The vertical singlet–triplet gap of HAsO, by partitioning

HAsO lies in the yz plane, with z pointing from As to O and H on the +y side. It has As–H = 1.58 Å, As–O = 1.64 Å and ∠HAsO = 103°. Ĥ is the Coulomb Hamiltonian of 12 electrons (30 more are frozen) in 9 orbitals: 12a′² 13a′² 14a′² 15a′² 5a″² 16a′² of Hartree–Fock (RHF) in cc-pVDZ, and the 3 virtual combinations closest to the STO-3G space. Its rounded integrals define a finite-basis problem, not the continuum one. Energies are in mEh, with totals counted from E(RHF) = −2309.548 Eh. The Fock levels are 12a′ −1277 (78% on O), 13a′ −768 (62% on As), 14a′ −557 (54% on O), 15a′ −504 (71% on O), 5a″ −455 (69% on O), 16a′ −390 (43% on As), 6a″ 80 (69% on As), 17a′ 327 (57% on As) and 18a′ 412 (62% on As). Percentages are uncertified weights of orbitals on atoms and, below, of vectors in excitations i → a of the RHF determinant (only the largest are listed). The active orbitals are then relaxed to minimize the mean energy of the two states below (CASSCF), and keep their names.

Bound G = E(triplet) − E(singlet) between the lowest states of each spin in these orbitals (labels in Cs), from growing sets of perturbatively selected configurations. Bounds are rounded outwards. Widths are taken from the printed bounds; other table entries, intermediate steps and diagnostics use unrounded values.

As an exception, the bounds on G come from the printed bounds on the two energies. The Ritz bound U is rounded up.

Each set starts from the heaviest configuration in its spin's lowest state, as found by an untimed diagonalization. The kept configurations give a Ritz bound U, with residual r. Replacing Ĥ's block among the others by anything smaller gives a lower bound, as a small Schur complement. Two choices are a flat floor q, and a scaled diagonal U + κ(D − U), with D each configuration's mean energy. The best q and κ are found from that whole block, and proved by Cholesky factorizations. For small r, the scaled bound is usually about U − e₂/κ, where e₂ = Σr²/(D − U) is the second-order correction.

The singlet (1316 ¹A′ states) starts from RHF's occupations. Its largest second-order terms are 35.9 (5a″² → 6a″²), 32.8 (15a′ 5a″ → 6a″ 18a′) and 17.4 (5a″ 16a′ → 6a″ 17a′). With a residual norm of 461.96 and q = 115, the flat bound is 62.37 − √(52.63² + 461.96²) ≈ −402.6.
kept | ms | U | ‖r‖ | q | flat bound | e₂ | κ | scaled bound | state that limits κ
1 | 680 | 9.8 | 462 | 115 | −402.6 | 197 | 0.26 | −321.6 | 64% 5a″ → 6a″
6 | 700 | −45.3 | 356 | 115 | −335.2 | 90.3 | 0.36 | −224.8 | 65% 16a′² → 6a″²
24 | 710 | −86.3 | 253 | 216 | −281.6 | 33.9 | 0.51 | −151.7 | 41% 15a′ 16a′ → 6a″²
88 | 660 | −111.7 | 133 | 387 | −201.8 | 7.35 | 0.62 | −124.8 | 39% 14a′ 15a′ → 6a″²
243 | 750 | −117.2 | 68.3 | 697 | −124.3 | 1.63 | 0.69 | −119.9 | 21% 13a′ 14a′ → 6a″²
592 | 1300 | −118.59 | 25.1 | 930 | −119.26 | 0.195 | 0.77 | −118.86 | 10% 14a′² 15a′ → 6a″² 17a′
With 243 kept, the scaled bound is 1.1 under the uncertified −118.786, and the flat one 5.5.

The triplet (1722 ³A″ states) starts from 16a′ → 6a″. Left outside is a state that is 86% 15a′ → 6a″, too low for a useful κ. With a residual norm of 431.24 and q = 38, the flat bound is 59.46 − √(21.46² + 431.24²) ≈ −372.4.
kept | ms | U | ‖r‖ | q | flat bound | e₂ | κ | scaled bound | state that limits κ
1 | 1100 | 81.0 | 431 | 38 | −372.4 | – | – | – | 86% 15a′ → 6a″
7 | 2700 | 27.6 | 338 | 169 | −283.1 | 90.4 | 0.38 | −165.0 | 82% 5a″ 16a′ → 6a″²
29 | 1900 | −3.0 | 269 | 332 | −169.4 | 43.4 | 0.57 | −79.5 | 69% 13a′ → 6a″
105 | 1400 | −27.6 | 172 | 343 | −136.4 | 15.5 | 0.61 | −54.0 | 75% 13a′ → 6a″
305 | 1700 | −40.7 | 84.1 | 446 | −58.7 | 2.73 | 0.70 | −44.9 | 58% 5a″ → 18a′
778 | 3000 | −43.14 | 28.4 | 854 | −44.15 | 0.260 | 0.78 | −43.49 | 9.6% 14a′ 5a″ → 17a′ 18a′
With 305 kept, the scaled bound is 1.5 under the uncertified −43.397, and the flat one 15. Plain U − e₂ is no bound: with 105 kept it gives −43.1, above that −43.397. Ignoring the signs outside the kept 305, as Gershgorin's discs do, would cut κ from 0.70 to −0.56.

Factorizations show that no other symmetry of either spin in this space falls below its bound. Row by row, with the better lower bound, G lies in [−382.2, 402.6], [−119.7, 252.4], [6.8, 148.7], [57.7, 97.2], [72.3, 79.2] and [75.10, 75.72]. The last is [2.043, 2.061] eV, with a width of 0.82% of the uncertified |G| = 75.39 mEh. In this space the singlet is lower, as row 3 is the first to show.

Varying ∠HAsO, with new orbitals and about 45% kept:
∠HAsO | singlet | energy | triplet | energy | G
90° | ¹A′, 90% RHF's occupations | [−112.30, −112.10] | ³A″, 81% 16a′ → 6a″ | [−39.98, −39.69] | [72.12, 72.61]
103° | ¹A′, 89% RHF's occupations | [−118.86, −118.59] | ³A″, 82% 16a′ → 6a″ | [−43.49, −43.14] | [75.10, 75.72]
110° | ¹A′, 89% RHF's occupations | [−116.84, −116.52] | ³A″, 84% 16a′ → 6a″ | [−43.47, −43.00] | [73.05, 73.84]
130° | ¹A′, 89% RHF's occupations | [−92.72, −92.38] | ³A″, 87% 16a′ → 6a″ | [−36.91, −36.38] | [55.47, 56.34]
150° | ¹A′, 87% RHF's occupations | [−46.05, −45.61] | ³A″, 88% 16a′ → 6a″ | [−20.62, −20.04] | [24.99, 26.01]
170° | ¹A′, 76% RHF's occupations | [17.87, 18.56] | ³A″, 83% 16a′ → 6a″ | [4.08, 4.86] | [−14.48, −13.01]

So G is higher at 103° than at any other value shown, and it has opposite signs at 150° and 170°.